Ring puckering of germetane

Let x measure the puckering of the four-membered ring in germetane (SMILES C1[CH2][GeH2][CH2]1), as mass-weighted distance from planarity along a relaxed path, in units of 2.2 √u Å. In cm⁻¹, on the whole line,

H = −3.48 d²/dx² + V, V = −1274x² + 742.5x⁴.

V was fitted to MP2/def2-TZVP energies for |x| ≤ 1.4 (rms error 5 cm⁻¹); the rounded numbers define H. Bound the lowest even and odd levels, E₀ and E₁, and their difference δ. All claims are about this model, not about experiment.

Bounds, including derived ones and any figure marked "at most", are rounded outwards (lower ones down, upper ones up). Widths, ratios and the percentage come from the printed numbers.

V has minima of −546.49 at x = ±0.926, with harmonic quantum 188.3. A tangent to V as a function of x² is an oscillator that lies under it:

V ≈ −547.49 + 1.1695x² + 742.5(x² − 0.8587)².

Dropping the last term gives E₀ ≥ −545.5, from −547.49 + √(3.48·1.1695). That falls short of the best upper bound below by 99% of the zero-point energy, 92.03. The tangent at x² = 0.865 gives E₁ ≥ −537.5, from −555.56 + 3√(3.48·10.525).

Bazley and Fox keep part of what was dropped: R² ≥ RPR for any projector P. For that take

V = −2680.425 + 1547.5x² + 742.5(x² − 1.9)².

Its oscillator has states |n⟩ at −2680.425 + 73.3846(2n + 1), and R = x² − 1.9 has ⟨n|R|n⟩ = 0.02371(2n + 1) − 1.9 and ⟨n + 2|R|n⟩ = 0.02371√((n + 1)(n + 2)). The rest of V is 742.5R². With P on the first N states of a given parity, only finitely many levels move. For N = 1, R|0⟩ = −1.876|0⟩ + 0.03353|2⟩, so the even block is

[6.9, −46.7; −46.7, −2312.7],

with lowest eigenvalue at least −2314; the first unmoved even level is −2020. The smaller of the two bounds E₀, and is still below the tangent bound. Upper ends in the table are Ritz values in the same N + 1 states.

N | E₀ | E₁ | δ | width/final δ | time
1 | [−2314, −65] | [−2168, −104] | [−2103, 2210] | 1.2×10⁷ | 9 ms
3 | [−1729, −261] | [−1583, −305] | [−1322, 1424] | 7600000 | 10 ms
6 | [−862, −434] | [−722, −444] | [−288, 418] | 1900000 | 10 ms
9 | [−454.72, −454.45] | [−454.64, −454.45] | [−0.19, 0.27] | 1300 | 20 ms
12 | [−454.46470, −454.46435] | [−454.46427, −454.46398] | [0.00008, 0.00072] | 1.8 | 20 ms
15 | [−454.4643728, −454.4643710] | [−454.46400849, −454.46400799] | [0.0003625, 0.0003649] | 0.0066 | 20 ms
18 | [−454.464371240, −454.464371238] | [−454.464008048, −454.464008047] | [0.0003631900, 0.0003631930] | 8.3×10⁻⁶ | 30 ms

The two brackets separate at N = 12. At N = 6 the lower bound on E₀ is off by at most 410 and the upper one by at most 21. The last row also gives E₂ in [−280.03090, −280.03089] and E₃ in [−279.98122, −279.98121]. Since E₀ < V(0) = 0, the ground state of germetane dips at planarity; the higher eigenvalues of the last row's matrices show that exactly 7 levels lie below the barrier. The splitting is 10.888 to 10.889 MHz. E₃ − E₂ is 140 times δ. The semiclassical estimate 188.3·exp(−11.991)/√(eπ) = 0.000399, with the barrier integral at the harmonic level, is 1.10 times δ.

With the same V and other masses, and R chosen afresh for each:

change | kinetic coefficient | N | E₀ | δ | lower end/0.0003631900
D for H throughout | 2.16 | 24 | [−473.615, −473.614] | [5.0716×10⁻⁶, 5.0717×10⁻⁶] | 0.0140
T for H throughout | 1.57 | 25 | [−484.190, −484.189] | [1.5801×10⁻⁷, 1.5802×10⁻⁷] | 0.000435

Gaps and ratios use the printed bounds unless stated. Intermediate decimals and uncertified values are each rounded from full precision. The final bounds are the row N = 18, and the worked block is the row N = 1.